Delsarte–Yudin and Cohn–Woo three-point bounds for 48 particles on the sphere S³ with the image-screened repulsion 1/r − 1/√(r² + 0.16)

N = 48 classical particles lie on the unit sphere in ℝ⁴, and r is the chord between two. The energy E sums 1/r − 1/√(r² + 0.16) over all 1128 pairs, and E₀ is its minimum.

Bounds are rounded outwards (lower ones down, upper ones up). The percentages that pairs and triples leave or close come from the printed bounds, and shares of the slack are rounded so that they add up.

Write 1/r − 1/√(r² + 0.16) as f(t), with t = x·y = 1 − r²/2. The zonal polynomials of S³ are P₁ = t, P₂ = (4t² − 1)/3, P₃ = 2t³ − t, P₄ = (16t⁴ − 12t² + 1)/5, P₅ = (16t⁵ − 16t³ + 3t)/3, P₆ = (64t⁶ − 80t⁴ + 24t² − 1)/7, P₇ = 16t⁷ − 24t⁵ + 10t³ − t, … By the addition theorem, each structure factor S_k = 1 + (1/24) Σ_pairs P_k(t) is a sum of squares. For h = Σ c_k P_k,
E = 1152 c₀ − 24 h(1) + Σ_pairs (f − h) + 24 Σ_(k≥1) c_k S_k,
so E₀ ≥ 1152 c₀ − 24 h(1) if h ≤ f and c₁, c₂, … ≥ 0.

Where should h touch f? The uniform moments are ⟨t^j⟩ = 0, 1/4, 0, 1/8, 0, 5/64, 0, 7/128, … If S₁ to S_m vanished, a particle's 47 partners would have Σ t^j = 48⟨t^j⟩ − 1 = −1, 11, −1, 5, −1, 11/4, −1, 13/8, … up to j = m. Rule m, the Gauss or Radau quadrature for these sums, puts w partners at each root t of a polynomial. As f's derivatives are nonnegative, its Hermite interpolant there is an h ≤ f. Each has c_k ≥ 0, and proves E₀ ≥ 24 Σ w f. The last column is the rule's own 1 + Σ w P_(m+1)(t), which no real configuration can make negative. All entries are calculated from the unrounded t and w.
m | polynomial | t (w) | f(t) | lower bound | S_(m+1)
1 | 47t + 1 | −0.021 (47) | 0.02589 | 29.2 | −15
2 | (t + 1)(23t − 5) | −1 (9.21), 5/23 (37.79) | 0.009710, 0.03797 | 36.5 | −16
3 | 43t² + 3t − 10 | −0.518 (22.84), 0.449 (24.16) | 0.01454, 0.06237 | 44.14 | −7.6
4 | (t + 1)(30t² − 7t − 5) | −1 (3.19), −0.308 (25.35), 0.541 (18.46) | 0.009710, 0.01808, 0.08063 | 47.47 | −7.5
5 | 34t³ + 6t² − 15t − 1 | −0.727 (10.85), −0.066 (22.57), 0.617 (13.58) | 0.01204, 0.02435, 0.1032 | 49.96 | −3.6
6 | (t + 1)(56t³ − 6t² − 21t + 1) | −1 (1.35), −0.585 (13.87), 0.047 (20.13), 0.645 (11.65) | 0.009710, 0.01365, 0.02862, 0.1148 | 50.791 | −2.1
7 | 72t⁴ + 40t³ − 39t² − 15t + 2 | −0.860 (4.34), −0.459 (13.81), 0.107 (17.98), 0.656 (10.88) | 0.01080, 0.01542, 0.03144, 0.1197 | 51.033 | 2.1
At m = 8, the rule has a root outside (−1, 1). Rule 7 has S₉ = 5.9, S₁₀ = −0.61, S₁₁ = −2.1, S₁₂ = 1.7, S₁₃ = 0.72. Imposing S_k ≥ 0 up to k = 24 gives 51.088.

For an explicit h of degree 7, round the nodes to −0.85, −0.85, −0.45, −0.45, 0.1, 0.1, 0.65, 0.65 (doubled where h is tangent). Calculated unrounded and shown to 6 decimals, f's divided differences are
order 0: 0.010889, 0.010889, 0.015558, 0.015558, 0.03107, 0.03107, 0.116901, 0.116901
order 1: 0.008645, 0.011674, 0.015672, 0.028204, 0.049655, 0.156056, 0.4536
order 2: 0.007573, 0.009995, 0.022785, 0.039003, 0.193455, 0.54099
order 3: 0.006056, 0.013463, 0.029488, 0.140411, 0.631881
order 4: 0.007796, 0.016868, 0.10084, 0.44679
order 5: 0.009549, 0.055981, 0.3145
order 6: 0.030954, 0.172346
order 7: 0.094261
h = 0.010889 + 0.008645(t + 0.85) + 0.007573(t + 0.85)² + 0.006056(t + 0.85)²(t + 0.45) + 0.007796(t + 0.85)²(t + 0.45)² + 0.009549(t + 0.85)²(t + 0.45)²(t − 0.1) + 0.030954(t + 0.85)²(t + 0.45)²(t − 0.1)² + 0.094261(t + 0.85)²(t + 0.45)²(t − 0.1)²(t − 0.65)
= 0.026634 + 0.039451t + 0.045915t² + 0.028592t³ + 0.022618t⁴ + 0.120131t⁵ + 0.195911t⁶ + 0.094261t⁷
= 0.056245 + 0.111908 P₁ + 0.129809 P₂ + 0.115601 P₃ + 0.083596 P₄ + 0.049035 P₅ + 0.021428 P₆ + 0.005891 P₇.
Here f − h = (t + 0.85)²(t + 0.45)²(t − 0.1)²(t − 0.65)² f⁽⁸⁾(ξ)/40320 ≥ 0, h(1) = 0.57351 and E₀ ≥ 51.03.

Could real particles follow rule 7? Call its shells A, B, C, D. The polynomials ℓ_a = Σ ℓ_ak P_k that are 1 on shell a and 0 on the others are 0.0745 − 0.3742 P₁ + 0.3881 P₂ − 0.8497 P₃, 0.3346 − 0.3399 P₁ + 0.2866 P₂ + 1.9745 P₃, 0.3099 − 0.0981 P₁ − 1.6547 P₂ − 1.6641 P₃, 0.281 + 0.8122 P₁ + 0.98 P₂ + 0.5393 P₃. Sums of their products would be uniform averages, so a pair in shell c, at t, would carry 48 Σ ℓ_ak ℓ_bk P_k(t)/n_k − ℓ_a(1)δ_bc − ℓ_b(1)δ_ac triangles with the other sides a and b, where n_k = 1, 4, 9, 16 counts harmonics. The table uses the unrounded t and ℓ, and takes each triangle on one of its sides.
ab on c | Gram determinant | count
AA on A | −2.491 | −0.025
AB on A | −1.369 | 0.09
AC on A | −0.332 | −0.149
AD on A | 0.061 | 3.42
BB on A | −0.523 | −0.353
BC on A | 0.123 | 7.046
BD on A | 0.137 | 7.023
CC on A | 0.217 | 10.619
CD on A | −0.303 | 0.465
DD on A | −1.34 | −0.033
BB on B | 0.175 | 3.311
BC on B | 0.613 | 5.416
BD on B | 0.425 | 4.19
CC on B | 0.756 | 5.995
CD on B | 0.283 | 4.359
DD on B | −0.466 | 0.12
CC on C | 0.968 | 5.322
CD on C | 0.562 | 4.497
DD on C | 0.22 | 2.919
DD on D | 0.274 | 4.909
The count is negative for AA on A, AC on A, BB on A and DD on A. The count is positive, although a negative determinant forbids the triangle, for AB on A, CD on A and DD on B.

For three distinct particles x, y, z let u = x·y, v = x·z, p = y·z − uv and q = (1 − u²)(1 − v²). The zonal polynomials of the azimuths about x become Q₀ = 1, Q₁ = p, Q₂ = (3p² − q)/2, Q₃ = (5p³ − 3pq)/2, Q₄ = (35p⁴ − 30p²q + 3q²)/8, Q₅ = (63p⁵ − 70p³q + 15pq²)/8, … Averaged over triples, M_k[i, j] = 46⟨u^i v^j Q_k⟩ + ⟨u^(i+j) (1 − u²)^k⟩ is positive semidefinite, by the same addition theorem, and the Gram determinant requires q ≥ p². A semidefinite program adds this up to total degree D, and interval arithmetic verifies its bound.
D | moments | nearest shells t (w) with w > 0.06, uncertified | lower bound | seconds
14 | 146 | …, −0.47 (6.4), −0.11 (7.6), 0.17 (13.2), 0.66 (10.4), 0.67 (0.2) | no gain | 4.0
16 | 203 | …, −0.13 (6.6), 0.14 (13.2), 0.3 (1), 0.66 (9.3), 0.69 (1.2) | 51.105 | 10

The best of 1000 numerical descents has, numerically, the same distances around every particle. Its pairs lie at t = −1 (×24), −0.707 (×48), −0.683 (×96), −0.612 (×96), −0.354 (×96), −0.183 (×96), 0 (×240), 0.183 (×96), 0.354 (×96), 0.612 (×96), 0.683 (×96), 0.707 (×48), where f = 0.009710, 0.01225, 0.01251, 0.01332, 0.01720, 0.02093, 0.02669, 0.03570, 0.04984, 0.1017, 0.1337, 0.1486 (at the unrounded t). Its verified energy gives 51.105 ≤ E₀ ≤ 51.307. Random positions average 88.42, so the correlation energy (the amount that the upper bound saves) is 37.11. Pairs alone leave 0.59% of the correlation energy. Triples close 0% of that at D = 14 and 7.8% at D = 16, leaving 0.54%.

At D = 16 the gain over pairs (uncertified) falls to 92% without M₀, 29% without M₁, 38% without M₂, 37% without M₃ and 90% without M₅. It stays above 95% without any one of q ≥ p² and M₄. These tests don't cover the other constraints. S₁ to S₁₀ are 0, 0.00014, 0, 0.00012, 0, 0.0032, 0, 2.9, 3.9, 0 in the relaxed optimum (where 0 means under 10⁻⁴) and 0, 0, 0, 0, 0, 0, 0, 4.7, 0, 2.2 in the trial. On the trial, the certificate's slack comes from penalized triangles (71%), the S_k (28%) and smaller terms (1%). No pair's slack can exceed the gap, so interval bounds on it show that a ground state has every r ≥ 0.35.